Keeping one direction of a positive remainder for a cosh-type well on the line

(a) A particle on the line has H = −d²/dx² + V with V = 4 cosh²x − 4 sech²x (ħ²/2m = 1). E₀ is its lowest energy. Compare V with a solvable potential, then improve that bound by the Cauchy–Schwarz inequality.
(b) As in (a), with V = 4 cosh²x − 12 sech²x.
(c) As in (a), with V = 4 cosh²x − 20 sech²x.

Bounds are rounded outwards (lower ones down, upper ones up). Percentages come from the rounded numbers as printed.

(a) The ground state has no node, so work among even states. Put y = sech²x ∈ (0, 1], so that y′ = −2y tanh x, tanh²x = 1 − y and V = 4/y − 4y.

With the Pöschl–Teller potential V₀ = −20y, H₀ has levels eₙ = −(4 − 2n)² for n < 2, and a continuum from 0. It has φ = sech⁴x at energy e₀ = −16 and a gap Δ = 12 above it. The remainder P = V − V₀ − 16 is nonnegative,
  y(V − V₀ − 16) = 4 − 16y + 16y² = 16(y − 1/2)² ≥ 0
and dropping it gives E₀ ≥ −16 + 16 = 0.

Keep instead P ≥ |Pφ⟩⟨Pφ|/⟨P⟩ and H₀ ≥ e₀ + Δ(1 − |φ⟩⟨φ|). Their sum exceeds e₀ by at least the lower eigenvalue δ of a 2 × 2 matrix on the span of φ and Pφ, with trace Δ + ⟨P²⟩/⟨P⟩ and determinant Δ⟨P⟩. Averaging over the normalized φ², ⟨yⁿ⁺¹⟩/⟨yⁿ⟩ = 2(n + 4)/(2n + 9), so ⟨1/y²⟩ = 35/24, ⟨1/y⟩ = 7/6, ⟨y⟩ = 8/9 and ⟨y²⟩ = 80/99. Then
  ⟨P⟩ = ⟨4/y − 16 + 16y⟩ = 14/3 − 16 + 128/9 = 26/9
  ⟨P²⟩ = ⟨16/y² − 128/y + 384 − 512y + 256y²⟩ = 70/3 − 448/3 + 384 − 4096/9 + 20480/99 = 322/33
  trace = 12 + (322/33)/(26/9) = 2199/143 and determinant = 104/3
so E₀ ≥ δ = 2199/286 − √((2199/286)² − 104/3) > 2.744. From above, φ itself gives E₀ ≤ 26/9 < 2.889.

Take ψ = (1 − y/3)φ with φ = sech⁴x, so that ψ′/φ = (2y − 4) tanh x. With ⟨y³⟩ = 320/429 as well,
  norm = ⟨1 − 2y/3 + y²/9⟩ = 1 − 16/27 + 80/891 = 443/891
  kinetic = ⟨16 − 32y + 20y² − 4y³⟩ = 16 − 256/9 + 1600/99 − 1280/429 = 944/1287
  potential = ⟨4/y − 8/3 − 32y/9 + 8y²/3 − 4y³/9⟩ = 14/3 − 8/3 − 256/81 + 640/297 − 1280/3861 = 698/1053
and E₀ ≤ (944/1287 + 698/1053)/(443/891) = 16174/5759 < 2.809.

So 2.744 ≤ E₀ ≤ 2.809, a gap of 2.3% of the zero-point energy. Numerically (uncertified) E₀ ≈ 2.7972. On the same scale the lower bounds 0.000 and 2.744 miss it by 100% and 1.9%, and the upper bounds 2.889 and 2.809 by 3.3% and 0.42%. The projection recovers 98% of what dropping P lost.

(b) Put y = sech²x ∈ (0, 1], so that y′ = −2y tanh x, tanh²x = 1 − y and V = 4/y − 12y.

With the Pöschl–Teller potential V₀ = −20y, H₀ has levels eₙ = −(4 − 2n)² for n < 2, and a continuum from 0. It has φ = sech⁴x at energy e₀ = −16 and a gap Δ = 12 above it. The remainder P = V − V₀ − 181/16 is nonnegative,
  y(V − V₀ − 181/16) = 4 − 181y/16 + 8y² = 8(y − 181/256)² + 7/8192 ≥ 0
and dropping it gives E₀ ≥ −16 + 181/16 = −75/16.

Averaging over the normalized φ², ⟨yⁿ⁺¹⟩/⟨yⁿ⟩ = 2(n + 4)/(2n + 9), so ⟨1/y²⟩ = 35/24, ⟨1/y⟩ = 7/6, ⟨y⟩ = 8/9 and ⟨y²⟩ = 80/99. Then
  ⟨P⟩ = ⟨4/y − 181/16 + 8y⟩ = 14/3 − 181/16 + 64/9 = 67/144
  ⟨P²⟩ = ⟨16/y² − 181/(2y) + 49145/256 − 181y + 64y²⟩ = 70/3 − 1267/12 + 49145/256 − 1448/9 + 5120/99 = 13963/25344
  trace = 12 + (13963/25344)/(67/144) = 155467/11792 and determinant = 67/12
so E₀ ≥ −75/16 + δ = −75/16 + 155467/23584 − √((155467/23584)² − 67/12) > −4.2495. From above, φ itself gives E₀ ≤ −75/16 + 67/144 = −38/9 < −4.2222.

Take ψ = (1 − 5y/12)φ with φ = sech⁵x, so that ψ′/φ = (35y/12 − 5) tanh x. Averaging over the normalized φ², ⟨yⁿ⁺¹⟩/⟨yⁿ⟩ = 2(n + 5)/(2n + 11), so ⟨1/y⟩ = 9/8, ⟨y⟩ = 10/11, ⟨y²⟩ = 120/143 and ⟨y³⟩ = 112/143. Then
  norm = ⟨1 − 5y/6 + 25y²/144⟩ = 1 − 25/33 + 125/858 = 111/286
  kinetic = ⟨25 − 325y/6 + 5425y²/144 − 1225y³/144⟩ = 25 − 1625/33 + 27125/858 − 8575/1287 = 1825/2574
  potential = ⟨4/y − 10/3 − 407y/36 + 10y² − 25y³/12⟩ = 9/2 − 10/3 − 185/18 + 1200/143 − 700/429 = −3026/1287
and E₀ ≤ (1825/2574 − 3026/1287)/(111/286) = −1409/333 < −4.2312.

So −4.2495 ≤ E₀ ≤ −4.2312, a gap of 0.49% of the zero-point energy (3.77). Numerically (uncertified) E₀ ≈ −4.23315. On the same scale the lower bounds −4.6875 and −4.2495 miss it by 12% and 0.43%, and the upper bounds −4.2222 and −4.2312 by 0.29% and 0.052%. The projection recovers 96% of what dropping P lost.

(c) Put y = sech²x ∈ (0, 1], so that y′ = −2y tanh x, tanh²x = 1 − y and V = 4/y − 20y.

With the Pöschl–Teller potential V₀ = −99y/4, H₀ has levels eₙ = −(9/2 − 2n)² for n < 9/4, and a continuum from 0. It has φ = (sech x)^(9/2) at energy e₀ = −81/4 and a gap Δ = 14 above it. The remainder P = V − V₀ − 209/24 is nonnegative,
  y(V − V₀ − 209/24) = 4 − 209y/24 + 19y²/4 = (19/4)(y − 11/12)² + 5/576 ≥ 0
and dropping it gives E₀ ≥ −81/4 + 209/24 = −277/24.

Averaging over the normalized φ², ⟨yⁿ⁺¹⟩/⟨yⁿ⟩ = (2n + 9)/(2(n + 5)), so ⟨1/y²⟩ = 48/35, ⟨1/y⟩ = 8/7, ⟨y⟩ = 9/10 and ⟨y²⟩ = 33/40. Then
  ⟨P⟩ = ⟨4/y − 209/24 + 19y/4⟩ = 32/7 − 209/24 + 171/40 = 29/210
  ⟨P²⟩ = ⟨16/y² − 209/(3y) + 65569/576 − 3971y/48 + 361y²/16⟩ = 768/35 − 1672/21 + 65569/576 − 11913/160 + 11913/640 = 12769/40320
  trace = 14 + (12769/40320)/(29/210) = 90721/5568 and determinant = 29/15
so E₀ ≥ −277/24 + δ = −277/24 + 90721/11136 − √((90721/11136)² − 29/15) > −11.42214. From above, φ itself gives E₀ ≤ −277/24 + 29/210 = −3193/280 < −11.40357.

Take ψ = (1 − y/3)φ with φ = (sech x)^(11/2), so that ψ′/φ = (5y/2 − 11/2) tanh x. Averaging over the normalized φ², ⟨yⁿ⁺¹⟩/⟨yⁿ⟩ = (2n + 11)/(2(n + 6)), so ⟨1/y⟩ = 10/9, ⟨y⟩ = 11/12, ⟨y²⟩ = 143/168 and ⟨y³⟩ = 715/896. Then
  norm = ⟨1 − 2y/3 + y²/9⟩ = 1 − 11/18 + 143/1512 = 731/1512
  kinetic = ⟨121/4 − 231y/4 + 135y²/4 − 25y³/4⟩ = 121/4 − 847/16 + 6435/224 − 17875/3584 = 539/512
  potential = ⟨4/y − 8/3 − 176y/9 + 40y²/3 − 20y³/9⟩ = 40/9 − 8/3 − 484/27 + 715/63 − 3575/2016 = −39749/6048
and E₀ ≤ (539/512 − 39749/6048)/(731/1512) < −11.41657.

So −11.42214 ≤ E₀ ≤ −11.41657, a gap of 0.12% of the zero-point energy (4.58). Numerically (uncertified) E₀ ≈ −11.417214. On the same scale the lower bounds −11.54167 and −11.42214 miss it by 2.7% and 0.11%, and the upper bounds −11.40357 and −11.41657 by 0.30% and 0.014%. The projection recovers 96% of what dropping P lost.